Anticommutation bounds for Ising bonds with mixed axes on a 10-site fragment of the face-centred cubic lattice

With Pauli matrices X, Y, Z on 10 sites, H is the sum of
−XᵢXⱼ on i–j = 1–5, 2–4, 3–5, 5–6, 6–8, 6–10, 7–9
−ZᵢZⱼ on i–j = 1–2, 2–3, 2–5, 4–6, 5–7, 6–9, 8–9, 9–10
Bound its lowest eigenvalue E₀.

Bounds, including those on the stars' eigenvalues, are rounded outwards (lower ones down, upper ones up). Percentages come from the printed bounds.

The 15 terms alone give E₀ ≥ −15×1 = −15. If strings P anticommute in pairs, (Σ cP)² = Σ c². Split H into such groups, and add up their minima:
  −X₁X₅ − Z₂Z₅ ≥ −√2
  −X₂X₄ − Z₁Z₂ ≥ −√2
  −X₃X₅ − Z₂Z₃ ≥ −√2
  −X₅X₆ − Z₅Z₇ ≥ −√2
  −X₆X₈ − Z₄Z₆ ≥ −√2
  −X₆X₁₀ − Z₉Z₁₀ ≥ −√2
  −X₇X₉ − Z₈Z₉ ≥ −√2
  −Z₆Z₉ ≥ −1
So E₀ ≥ −7×√2 − 1 ≥ −10.900.

Halving some terms between two groups does better:
  −X₁X₅ − Z₅Z₇ ≥ −√2
  −X₂X₄ − Z₁Z₂ ≥ −√2
  −X₃X₅ − Z₂Z₃ ≥ −√2
  −0.5X₅X₆ − Z₂Z₅ ≥ −√1.25
  −0.5X₅X₆ − Z₆Z₉ ≥ −√1.25
  −X₆X₈ − Z₄Z₆ ≥ −√2
  −X₆X₁₀ − Z₉Z₁₀ ≥ −√2
  −X₇X₉ − Z₈Z₉ ≥ −√2
So E₀ ≥ −6×√2 − 2×√1.25 ≥ −10.722.

Or split H into stars, each with half of each of one site's bonds. Their lowest eigenvalues are at least −0.708 for {1,3,4,7,8,10}, −1.582 for {2,9} and −1.803 for {5,6}, so E₀ ≥ −11.018.

From above, take a stabilizer state with Z₁Z₂ = Z₂Z₃ = Z₂Z₅ = Z₄Z₆ = Z₅Z₇ = Z₆Z₉ = Z₈Z₉ = Z₉Z₁₀ = +1. The other 7 terms average 0, as each anticommutes with one of these (X₁X₅ with Z₁Z₂, X₂X₄ with Z₁Z₂, X₃X₅ with Z₂Z₃, X₅X₆ with Z₂Z₅, X₆X₈ with Z₄Z₆, X₆X₁₀ with Z₄Z₆, X₇X₉ with Z₅Z₇). So E₀ ≤ −8×1 = −8.

Diagonalization certifies −9.24008 ≤ E₀ ≤ −9.24007. Relative to that upper bound, the groups are 16% off, the stars 19% and the stabilizer state 13%. A moment bound minimizes ⟨H⟩ requiring only ⟨O†O⟩ ≥ 0, for O in the span of 1 and:
  the 30 single Paulis (15 moments after symmetry): no gain over −15
  the 15 terms, knowing only which anticommute (Lovász): E₀ ≥ −10.631, 15% off
  the terms, with their true products (31 moments): E₀ ≥ −10.631, 15% off
  + all strings on a site or bond (89 moments): E₀ ≥ −9.532, 3.2% off
  + products of touching terms (163 moments, 0.1 s): E₀ ≥ −9.295, 0.59% off
  + products of any two terms (302 moments, 0.7 s): E₀ ≥ −9.24012, <0.001% off

Uncertified means of each type of term:
term | Lovász | last relaxation | a ground state
XX | 0.659 | 0.453 | 0.453
ZZ | 0.753 | 0.759 | 0.759